Choosing N-representability conditions beyond P, Q and G: 8 electrons in 7 orbitals of oxamide with the three bonds at N5 each 32° out of plane

Oxamide (C₂H₄N₂O₂, SMILES NC(=O)C(N)=O, with its heavy atoms numbered from the left), with the three bonds at N5 each 32° out of plane. Bond lengths in Å: N1–C2 1.34; C2–O3, C4–O6 1.21; C2–C4 1.54. We keep 8 electrons in 7 localized RHF/6-31G orbitals, and freeze the other 38. Filled in the mean field: 1 = σ(C2–C4), 2 = π(C4–O6), 3 = π(C2–O3), 4 = p(N1). Empty: 5 = π*(C4–O6), 6 = π*(N1–C2–O3), 7 = σ*(C2–C4).

H = Σ h_pq E_pq + ½ Σ (pq|rs)(E_pq E_rs − δ_qr E_ps), where E_pq = a_p†a_q + b_p†b_q, and a and b annihilate up and down electrons. Our bounds are for this finite model, defined by these rounded integrals, with h_pq = h_qp, (pq|rs) = (qp|rs) = (rs|pq) and all others zero. Repulsion integrals under 10 were replaced by their mean field. All energies are in millihartree.
h11 = −3537, h22 = −2606, h33 = −2713, h44 = −2621, h55 = −2351, h66 = −2576, h77 = −2576, h12 = 1, h13 = 1, h17 = −90, h23 = −56, h24 = −12, h25 = −145, h26 = 35, h34 = −159, h35 = −3, h36 = 211, h45 = −11, h46 = 133, h56 = 62, h57 = −6, h67 = −2
(11|11) = 709, (11|22) = 348, (11|33) = 342, (11|44) = 301, (11|55) = 436, (11|66) = 434, (11|77) = 636, (22|22) = 587, (22|33) = 184, (22|44) = 201, (22|55) = 502, (22|66) = 218, (22|77) = 356, (33|33) = 597, (33|44) = 271, (33|55) = 216, (33|66) = 488, (33|77) = 353, (44|44) = 587, (44|55) = 208, (44|66) = 379, (44|77) = 300, (55|55) = 539, (55|66) = 251, (55|77) = 438, (66|66) = 530, (66|77) = 436, (77|77) = 619
(12|12) = 12, (13|13) = 11, (15|15) = 29, (16|16) = 28, (17|17) = 154, (25|25) = 147, (34|34) = 13, (36|36) = 137, (46|46) = 73, (57|57) = 24, (67|67) = 24
(11|23) = 15, (11|25) = 91, (11|34) = 34, (11|36) = −86, (11|46) = −56, (11|56) = 14, (22|17) = −69, (22|24) = −10, (22|25) = −101, (22|26) = 27, (22|34) = 11, (22|35) = 20, (22|36) = −29, (22|45) = 15, (22|46) = −10, (33|17) = 67, (33|25) = 30, (33|26) = −20, (33|34) = −15, (33|35) = −28, (33|36) = 105, (33|46) = −74, (44|17) = 47, (44|25) = 11, (44|26) = −12, (44|36) = −57, (44|45) = −19, (44|46) = 100, (55|17) = −101, (55|25) = 18, (55|26) = 21, (55|34) = 14, (55|35) = 21, (55|36) = −33, (55|45) = 14, (55|46) = −19, (55|56) = 11, (66|17) = 100, (66|25) = 33, (66|26) = −21, (66|34) = 17, (66|35) = −20, (66|36) = −23, (66|45) = −10, (66|46) = −52, (66|56) = 11, (77|23) = 12, (77|25) = 79, (77|34) = 31, (77|36) = −75, (77|46) = −55, (77|56) = 19
(12|15) = 18, (12|57) = −15, (13|16) = −17, (13|67) = −15, (14|16) = −10, (15|27) = −13, (15|57) = −25, (16|37) = −13, (16|67) = 24, (17|25) = −32, (17|26) = −14, (17|34) = 11, (17|35) = −13, (17|36) = −30, (17|46) = −21, (23|25) = 10, (25|56) = 12, (27|57) = 12, (34|36) = −37, (34|46) = −12, (36|56) = −11, (37|67) = −12

How cheaply can we bound the energy E of the lowest singlet to within 1? The variational 2-RDM (two-electron reduced density matrix) lower bound, or bootstrap, is a semidefinite program. Its unknowns are the one- and two-body moments (expectation values), and it minimizes ⟨H⟩ under conditions that the true state meets. The moments that it finds, the minimizer, need not be those of any state. They can be taken real, and averaged over spin rotations. We start with the sum rules ⟨N⟩ = 8, ⟨E_pq N⟩ = 8⟨E_pq⟩ and ⟨S²⟩ = 0, and with ⟨O†O⟩ ≥ 0 for every O that removes two electrons (the P condition), adds two (Q) or moves one (G). At each step we try further conditions, going on to larger ones, up to a limit, if none gains much. We shortlist them by their results, and from that list keep the cheapest that meets the target, or else the cheapest that gains at least three quarters as much as the best.

For orbital 1, say, α1 = a1†a1, β1 = b1†b1, α1′ = 1 − α1, n1 = E11, m1 = 2 − n1, S1 is its spin, and z1, s1 and d1 project on zero, single and double occupation. A configuration lists the number of electrons in each orbital. The upper bound comes from a truncated configuration-interaction (CI) trial state, here multireference CISD (up to two electrons moved from 2222000, 2022200 or 2202020), at −14024.27. Its main configurations, with their weights rounded down, are 2222000 93.5%, 2022200 2.5%, 2202020 2.0%, 0222002 0.54%, 2220020 0.32%, 2212010 0.21%. We build several such states with the help of full CI, which is affordable here, and pick one with a small error. Full CI also guides the search, by showing how much is left to gain. Numbers are computed in floating point unless they are called proved. Proved bounds are rounded outwards. Unproved energies and gains can be off by 1 in their last digit, as we round them so that they add up. Working uses the printed numbers, an expectation value given without working uses the unrounded moments, and a 0 may be a small number rounded.

Step 1. P, Q and G give −14030.64, which leaves a gap of 6.37. We show a few of the moments, rounded, in units of 10⁻⁴. We mostly pick ones that differ a lot from the trial state's, or that a test below depends on.
moment | meaning | trial state | minimizer
z1 | σ(C2–C4) empty | 61 | 91
m1n6 | holes in σ(C2–C4) times electrons in π*(N1–C2–O3) | 32 | 164
m1n7 | holes in σ(C2–C4) times electrons in σ*(C2–C4) | 264 | 376
m3n5 | holes in π(C2–O3) times electrons in π*(C4–O6) | 39 | 242
n5n6 | electrons in π*(C4–O6) times electrons in π*(N1–C2–O3) | 38 | 282
E71² | a pair from σ(C2–C4) to σ*(C2–C4) | −1503 | −1689
E21E75 | electrons from σ(C2–C4) to π(C4–O6) and from π*(C4–O6) to σ*(C2–C4) | 161 | 271
Against the trial state, the minimizer changes the terms of H that move no electrons by +10.2. Among the others, it saves most on moving a pair from σ(C2–C4) to σ*(C2–C4) (−2.9), then a pair from π(C2–O3) to π*(N1–C2–O3) (−1.6), then two electrons from σ(C2–C4) and π(C4–O6) to π*(C4–O6) and σ*(C2–C4) (−1.4).
With K = n5 + n6 + n7 electrons excited, ⟨K(K − 1)⟩/⟨K⟩ would be 1 for double excitations alone. It is 1.03 in the trial state and 1.62 in the minimizer, whose excitations come in larger bunches.

Erdahl's T1 condition is ⟨O†O + OO†⟩ ≥ 0 for any sum O of products of three annihilators. The three-body terms cancel. T2 is like T1, but for products of a creator followed by two annihilators. The negative eigenvalues of the whole T1 matrix, over spin orbitals, add up to −1166 in those units, with most weight on products of the orbitals 167 (13%), 157 (8%), 125 (8%) and 367 (8%). Those of T2 add up to −6364, led by 2†17 (4%), 3†17 (3%), 7†25 (3%) and 1†17 (3%).

To find the numbered tests, we scan thousands of simple inequalities at the minimizer, and pick a few that it breaks, favouring short ones with a large estimated gain. For contrast, we sometimes add one that it meets.

(1) An odd number of electrons in σ(C2–C4), π*(N1–C2–O3) and σ*(C2–C4) leaves a net spin. With Y = m1 − n6 − n7 + 1 and T = S1 + S6 + S7, Y + 2Tz is odd, so its square is at least 1, and averaging over rotations gives 3Y² + 4T² ≥ 3.
⟨Y²⟩ = ⟨1 + 3 m1 − n6 − n7 + 2 z1 + 2 d6 + 2 d7 − 2 m1n6 − 2 m1n7 + 2 n6n7⟩ = 10000 + 3(201) − 607 − 199 + 2(91) + 2(277) + 2(87) − 2(164) − 2(376) + 2(109) = 9845
⟨T²⟩ = ⟨¾ s1 + ¾ s6 + ¾ s7 + 2 S1·S6 + 2 S1·S7 + 2 S6·S7⟩ = ¾(18) + ¾(54) + ¾(25) + 2(6) + 2(−15) + 2(−7) ≈ 41
⟨3Y² + 4T² − 3⟩ = 3(9845) + 4(41) − 30000 = −301, which is impossible. The trial state gives 101. Mixing in 301/402 ≈ 75% of the trial state would repair it, so alone it can close at most that much of the gap.

(2) This tests the amplitude for moving two electrons from σ(C2–C4) and π*(C4–O6) to π(C4–O6) and σ*(C2–C4) with the T2 operators u = b1†a1a7, v = b2†a1a5 and w = b3†a1a6, writing (u,v) for ⟨u†v + vu†⟩.
(u,u) = ⟨α1β1′α7 + α1′β1α7′⟩ = ⟨½ m1 − z1 + ⅔ S1·S7⟩ = ½(201) − 91 + ⅔(−15) = −0.5, which is already impossible
(v,v) = ⟨α1β2′α5 + α1′β2α5′⟩ = ⟨½ m1 − ¼ m1m2 − ¼ m1n5 + ¼ m2n5 + ⅓ S1·S2 + ⅓ S1·S5 + ⅓ S2·S5⟩ = ½(201) − ¼(129) − ¼(151) + ¼(1174) + ⅓(−4) + ⅓(5) + ⅓(−20) ≈ 318
(w,w) = ⟨α1β3′α6 + α1′β3α6′⟩ = ⟨½ m1 − ¼ m1m3 − ¼ m1n6 + ¼ m3n6 + ⅓ S1·S3 + ⅓ S1·S6 + ⅓ S3·S6⟩ = ½(201) − ¼(152) − ¼(164) + ¼(986) + ⅓(−5) + ⅓(6) + ⅓(−21) ≈ 261
(u,v) = ⟨−a7†b2†b1a5⟩ = ⟨−⅓ E21E75 − ⅙ E71E25⟩ = −⅓(271) − ⅙(−118) ≈ −71
(u,w) = ⟨−a7†b3†b1a6⟩ = ⟨−⅓ E31E76 − ⅙ E71E36⟩ = −⅓(250) − ⅙(−89) = −68.5
(v,w) = ⟨−a6†b2†b3a5⟩ = ⟨−⅓ E23E65 − ⅙ E63E25⟩ = −⅓(−41) − ⅙(−27) ≈ 18.2
For O = 6u + v + w, (O,O) = 36(−0.5) + 318 + 261 + 12(−71) + 12(−68.5) + 2(18.2) ≈ −1077, which is impossible. The trial state gives 127.

Three sets in braces give the orbitals for each of O's three factors. Doublet or quartet limits O to that spin. We can ask that a few orbitals have a positive reduced density matrix, with only the electron numbers and spins that the other orbitals can complete. Its higher moments are new unknowns, shared with any other condition on those orbitals.
A condition's cost is its number of Lagrange multipliers: one for an equation or inequality, and r(r + 1)/2 for each spin block with r rows, which makes 3724 for P, Q and G. Its least eigenvalue is that of its matrix at the current minimizer, in the moments' units, with a row for each distinct product of operators. Its gain is the rise in the bound when we add it and solve again. A density matrix has a row for each allowed state. Higher moments are chosen to make the least eigenvalue as large as possible, even where kept conditions share them.
To search for good orbitals for a type of condition, we estimate the gains of many choices, solve with up to three of the most promising, and list the best. Other candidates may just take the orbitals of a numbered test. In all we solve with 12 conditions, and list 8.
condition | cost | least eigenvalue | gain
(2) alone | 1 | – | 1.57
(1) alone | 1 | – | 0.12
doublet T1 on {1,2}{1,5,7}{2,5,7} | 171 | −30 | 1.79
T2 on {1,2,3}†{1}{5,6,7} | 216 | −30 | 1.70
T1 on {1,2,3}{1,5,7}{2,5,7} | 583 | −30 | 1.94
quartet T1 | 630 | −18 | 0.44
quartet T2 on {1,2,3,5,6,7}†{1,5,7}{2,5,7} | 666 | −29 | 2.06
density matrix of {1,2,5,7} | 902 | −0.97 | 2.12
We keep doublet T1 on {1,2}{1,5,7}{2,5,7}, and the gap falls to 4.58.

Step 2.
moment | meaning | trial state | minimizer
z1 | σ(C2–C4) empty | 61 | 81
m1n6 | holes in σ(C2–C4) times electrons in π*(N1–C2–O3) | 32 | 192
m3n5 | holes in π(C2–O3) times electrons in π*(C4–O6) | 39 | 300
n5n6 | electrons in π*(C4–O6) times electrons in π*(N1–C2–O3) | 38 | 326
E71² | a pair from σ(C2–C4) to σ*(C2–C4) | −1503 | −1604
⟨K(K − 1)⟩/⟨K⟩ is 1.61, against 1.03 in the trial state.

The negative eigenvalues of T1 add up to −867, led by 167 (17%), 235 (11%), 367 (8%) and 125 (6%). Those of T2 add up to −4349, led by 3†17 (5%), 6†36 (4%), 6†25 (3%) and 3†16 (3%).

(3) This tests the amplitude for moving two electrons from σ(C2–C4) and π*(N1–C2–O3) to π(C2–O3) and σ*(C2–C4) with the T2 operators u = b1†a1a7 and v = b3†a1a6.
(u,u) = ⟨α1β1′α7 + α1′β1α7′⟩ = ⟨½ m1 − z1 + ⅔ S1·S7⟩ = ½(198) − 81 + ⅔(−15) = 8
(v,v) = ⟨α1β3′α6 + α1′β3α6′⟩ = ⟨½ m1 − ¼ m1m3 − ¼ m1n6 + ¼ m3n6 + ⅓ S1·S3 + ⅓ S1·S6 + ⅓ S3·S6⟩ = ½(198) − ¼(162) − ¼(192) + ¼(982) + ⅓(−10) + ⅓(8) + ⅓(−21) ≈ 248
(u,v) = ⟨−a7†b3†b1a6⟩ = ⟨−⅓ E31E76 − ⅙ E71E36⟩ = −⅓(240) − ⅙(−85) ≈ −66
For O = 4u + v, (O,O) = 16(8) + 248 + 8(−66) = −152, which is impossible. The trial state gives 156. So alone it can close at most 152/308 ≈ 49% of the gap.

(4) This tests the amplitude for moving two electrons from σ(C2–C4) and π*(N1–C2–O3) to π(C2–O3) and σ*(C2–C4) with the T1 operators u = a1b6a7, v = a3a7b7 and w = a1a6b7.
(u,u) = ⟨α1β6α7 + α1′β6′α7′⟩ = ⟨½ m1 − ¼ m1n6 − ¼ m1n7 + ¼ n6n7 − ⅓ S1·S6 + ⅓ S1·S7 − ⅓ S6·S7⟩ = ½(198) − ¼(192) − ¼(332) + ¼(102) − ⅓(8) + ⅓(−15) − ⅓(−8) = −11.5, which is already impossible
(v,v) = ⟨α3α7β7 + α3′α7′β7′⟩ = ⟨½ m3 + d7 − ½ m3n7⟩ = ½(519) + 71 − ½(94) = 283.5
(w,w) = ⟨α1α6β7 + α1′α6′β7′⟩ = ⟨½ m1 − ¼ m1n6 − ¼ m1n7 + ¼ n6n7 + ⅓ S1·S6 − ⅓ S1·S7 − ⅓ S6·S7⟩ = ½(198) − ¼(192) − ¼(332) + ¼(102) + ⅓(8) − ⅓(−15) − ⅓(−8) ≈ 3.8
(u,v) = ⟨−a3†b7†b6a1⟩ = ⟨−⅓ E31E76 − ⅙ E71E36⟩ = −⅓(240) − ⅙(−85) ≈ −66
(u,w) = ⟨−a6†b7†b6a7⟩ = ⟨⅔ S6·S7⟩ = ⅔(−8) ≈ −5.3
(v,w) = ⟨a3†a7†a6a1⟩ = ⟨⅙ E31E76 − ⅙ E71E36⟩ = ⅙(240) − ⅙(−85) ≈ 54
For O = 7u + 2v − w, (O,O) = 49(−11.5) + 4(283.5) + 3.8 + 28(−66) − 14(−5.3) − 4(54) = −1415.5, which is impossible. The trial state gives 556.

T2′ extends T2 by letting each of its two squares add its own single annihilators, on any of the same orbitals, to O. Braces limit O to some orbitals.
We solve with 15 conditions, and list 9.
condition | cost | least eigenvalue | gain
(3) alone | 1 | – | 0.21
(3) with any coefficients | 3 | −9.7 | 0.21
T1 on {7}{1,3}{6,7} | 24 | −32 | 0.40
T2′ on {1,3,6}†{7}{1,3,7} | 297 | −26 | 0.35
T2 on {1,3,7} | 423 | −22 | 0.23
quartet T1 | 630 | −21 | 0.34
quartet T2 on {1,2,3,7}†{1,5,6,7}{3,5,6,7} | 820 | −30 | 1.05
density matrix of {1,2,5,7} | 902 | −0.14 | 0.33
density matrix of {1,3,6,7} | 902 | −0.94 | 1.31
The last addition has cut the gain of the density matrix of {1,2,5,7} from 2.12 to 0.33. We keep quartet T2 on {1,2,3,7}†{1,5,6,7}{3,5,6,7}, and the gap falls to 3.53.

Step 3.
moment | meaning | trial state | minimizer
d7 | σ*(C2–C4) doubly occupied | 58 | 61
m1n7 | holes in σ(C2–C4) times electrons in σ*(C2–C4) | 264 | 307
m3n5 | holes in π(C2–O3) times electrons in π*(C4–O6) | 39 | 239
n5n6 | electrons in π*(C4–O6) times electrons in π*(N1–C2–O3) | 38 | 302
E64² | a pair from p(N1) to π*(N1–C2–O3) | −1131 | −1268
⟨K(K − 1)⟩/⟨K⟩ is 1.61, against 1.03 in the trial state.

The negative eigenvalues of T1 add up to −624, led by 167 (10%), 157 (8%), 257 (7%) and 367 (6%). Those of T2 add up to −3475, led by 6†36 (4%), 5†25 (3%), 6†67 (2%) and 6†25 (2%).

(5) X = m1 − n7, or 2 less the electrons in σ(C2–C4) and σ*(C2–C4), takes integer values, so X² ≥ X.
⟨X⟩ = ⟨m1 − n7⟩ = 200 − 166 = 34
⟨X²⟩ = ⟨m1 + n7 + 2 z1 + 2 d7 − 2 m1n7⟩ = 200 + 166 + 2(74) + 2(61) − 2(307) = 22
⟨½X(X − 1)⟩ = ½(22) − ½(34) = −6, which is impossible. The trial state gives 3.9.

We solve with 23 conditions, and list 10.
condition | cost | least eigenvalue | gain
density matrix of {1,7} | 15 | −0.71 | 0.06
quartet T1 on {1,2,3,5,6,7} | 210 | −16 | 0.17
doublet T1 on {3,7}{1,5,6,7}{1,5,6,7} | 406 | −14 | 0.67
T2 on {2,5,6} | 423 | −13 | 0.08
quartet T2 on {3,4,6,7}†{1,4,5,6}{3,4,5,6} | 820 | −16 | 0.28
T1 on {1,3,5,6,7} | 875 | −16 | 0.83
density matrix of {1,3,6,7} | 902 | −0.51 | 0.60
T2′ on {3,5,6}†{2,5}{2,3,6} | 981 | −17 | 0.22
density matrices of {1,3,6,7} and {1,5,6,7} | 1804 | −0.66 | 1.17
quartet T2 on {2,3,4,5,6}†{2,3,5,6}{1,3,5,6,7} | 2485 | −22 | 0.55
We keep the density matrices of {1,3,6,7} and {1,5,6,7}, and the gap falls to 2.36.

Step 4.
moment | meaning | trial state | minimizer
z2 | π(C4–O6) empty | 265 | 273
m3n5 | holes in π(C2–O3) times electrons in π*(C4–O6) | 39 | 300
n5n6 | electrons in π*(C4–O6) times electrons in π*(N1–C2–O3) | 38 | 317
E21E75 | electrons from σ(C2–C4) to π(C4–O6) and from π*(C4–O6) to σ*(C2–C4) | 161 | 207
E51E72 | electrons from σ(C2–C4) to π*(C4–O6) and from π(C4–O6) to σ*(C2–C4) | 215 | 324
Against the trial state, the minimizer changes the terms of H that move no electrons by +5.78. Among the others, it saves most on moving two electrons from σ(C2–C4) and π(C4–O6) to π*(C4–O6) and σ*(C2–C4) (−0.78), then a pair from p(N1) to π*(N1–C2–O3) (−0.75), then a pair from π(C2–O3) to π*(N1–C2–O3) (−0.75).
⟨K(K − 1)⟩/⟨K⟩ is 1.54, against 1.03 in the trial state.

The negative eigenvalues of T1 add up to −388, led by 356 (10%), 257 (10%), 256 (9%) and 346 (5%). Those of T2 add up to −2452, led by 6†36 (4%), 5†25 (4%), 2†25 (3%) and 3†25 (3%).

(6) This tests the amplitude for moving two electrons from σ(C2–C4) and π*(C4–O6) to π(C4–O6) and σ*(C2–C4) with the T2 operators u = b2†a2a5, v = b5†a2a5, w = b1†a2a7 and x = b3†a2a6.
(u,u) = ⟨α2β2′α5 + α2′β2α5′⟩ = ⟨½ m2 − z2 + ⅔ S2·S5⟩ = 8
(v,v) = ⟨α2α5β5′ + α2′α5′β5⟩ = ⟨½ n5 − d5 + ⅔ S2·S5⟩ = 16
(w,w) = ⟨β1′α2α7 + β1α2′α7′⟩ = ⟨½ m2 − ¼ m1m2 + ¼ m1n7 − ¼ m2n7 + ⅓ S1·S2 + ⅓ S1·S7 + ⅓ S2·S7⟩ = 329
(x,x) = ⟨α2β3′α6 + α2′β3α6′⟩ = ⟨½ m2 − ¼ m2m3 − ¼ m2n6 + ¼ m3n6 + ⅓ S2·S3 + ⅓ S2·S6 + ⅓ S3·S6⟩ = 385
(u,v) = ⟨b5†b2α2′ − b5†b2α5⟩ = ⟨−½ E52n5 + ½ E52m2⟩ = −4
(u,w) = ⟨−a7†b2†b1a5⟩ = ⟨−⅓ E21E75 − ⅙ E71E25⟩ = −49
(u,x) = ⟨−a6†b2†b3a5⟩ = ⟨−⅓ E23E65 − ⅙ E63E25⟩ = 34
(v,w) = ⟨−a7†b5†b1a5⟩ = ⟨−⅙ E71n5 − ⅓ E51E75⟩ = −8
(v,x) = ⟨−a6†b5†b3a5⟩ = ⟨−⅙ E63n5 − ⅓ E53E65⟩ = 3
(w,x) = ⟨−a7†b3†b1a6⟩ = ⟨−⅓ E31E76 − ⅙ E71E36⟩ = −43
For O = 15u + 4v + 2w − x, (O,O) = 225(8) + 16(16) + 4(329) + 385 + 120(−4) + 60(−49) − 30(34) + 16(−8) − 8(3) − 4(−43) = −663, which is impossible. The trial state gives 724. So alone it can close at most 663/1387 ≈ 48% of the gap.

We solve with 16 conditions, and list 8.
condition | cost | least eigenvalue | gain
(6) alone | 1 | – | 0.03
quartet T2 on {2,3,4,5,6}†{2,5,6}{3,5,6} | 465 | −26 | 0.25
doublet T1 on {2,5,6,7}{1,2,3,5,6}{2,3,5,6,7} | 2080 | −21 | 0.27
T2 on {3,4,5,6} | 2380 | −32 | 0.30
T1 on {1,2,3,4,5,6} | 2695 | −27 | 0.57
T2′ on {2,3,4,5,6}†{5,6}{2,3,4,5,6} | 4725 | −39 | 0.46
doublet T1 | 6328 | −27 | 0.91
all of T1 | 6958 | −27 | 0.93
We keep doublet T1, and the gap falls to 1.45.

Step 5. The unit is now 10⁻⁵.
moment | meaning | trial state | minimizer
m2m3 | holes in π(C4–O6) times holes in π(C2–O3) | 257 | 2260
m2n6 | holes in π(C4–O6) times electrons in π*(N1–C2–O3) | 408 | 2441
n5n6 | electrons in π*(C4–O6) times electrons in π*(N1–C2–O3) | 378 | 2512
E64² | a pair from p(N1) to π*(N1–C2–O3) | −11308 | −11932
E51E72 | electrons from σ(C2–C4) to π*(C4–O6) and from π(C4–O6) to σ*(C2–C4) | 2151 | 2871
⟨K(K − 1)⟩/⟨K⟩ is 1.43, against 1.03 in the trial state.

The negative eigenvalues of T1 add up to −184, led by 257 (22%), 125 (20%), 137 (17%) and 147 (9%). Those of T2 add up to −7489, led by 5†25 (6%), 6†36 (5%), 2†25 (5%) and 4†36 (3%).

(7) The spin of σ*(C2–C4) can couple to p(N1) only while that holds one electron, and S4·S7 is −¾ in a singlet and ¼ in a triplet. So S4·S7 ≤ ¼ s4.
⟨¼ s4 − S4·S7⟩ = ¼(153) − 26 = 12.25, so it holds. The trial state gives 27.2.

We solve with 12 conditions, and list 8.
condition | cost | least eigenvalue | gain
density matrices of {2,3,5}, {2,3,6}, {2,5,6} and {3,5,6} | 420 | −27 | 0.19
T2 on {2,5,6} | 423 | −55 | 0.01
quartet T1 | 630 | −18 | 0.02
T1 on {1,2,6}{2,6,7}{2,3,4,5} | 1609 | −11 | 0.00
all of T1 | 6958 | −18 | 0.02
quartet T2 | 10878 | −67 | 0.28
T2 on {1,2,3,4,5,6,7}†{2,3,4,6,7}{2,3,4,5,6,7} | 35700 | −282 | 0.32
all of T2′ | 74781 | −729 | 1.05
We keep all of T2′, and the gap falls to 0.40.

These five additions cost 83904, and meet the target. Leaving out each addition in turn would lose 0.00, 0.00, 0.01, 0.00 and 1.05. So doublet T1, the costliest that the target can spare, could now be dropped, which would save 6328 and leave a gap of 0.40. For comparison, P, Q and G would leave 1.79 with all of T1 at a cost of 6958, or 0.41 with all of T2′ at a cost of 74781.

For the conditions that we kept, the Lagrange multipliers write H as a constant plus terms with nonnegative expectation values (a sum-of-squares certificate, too long to print). Rounding them and the trial state, checking in exact arithmetic and rounding the result outwards proves −14024.67 ≤ E ≤ −14024.26.
Evaluating the certificate in the trial state shows where the remaining gap is, rounded so as to add up: 0.03 in Q, 0.06 in G and 0.31 in all of T2′. The other conditions have under 0.01 each. Full CI gives −14024.59, so 0.32 of the gap is the trial state's own error.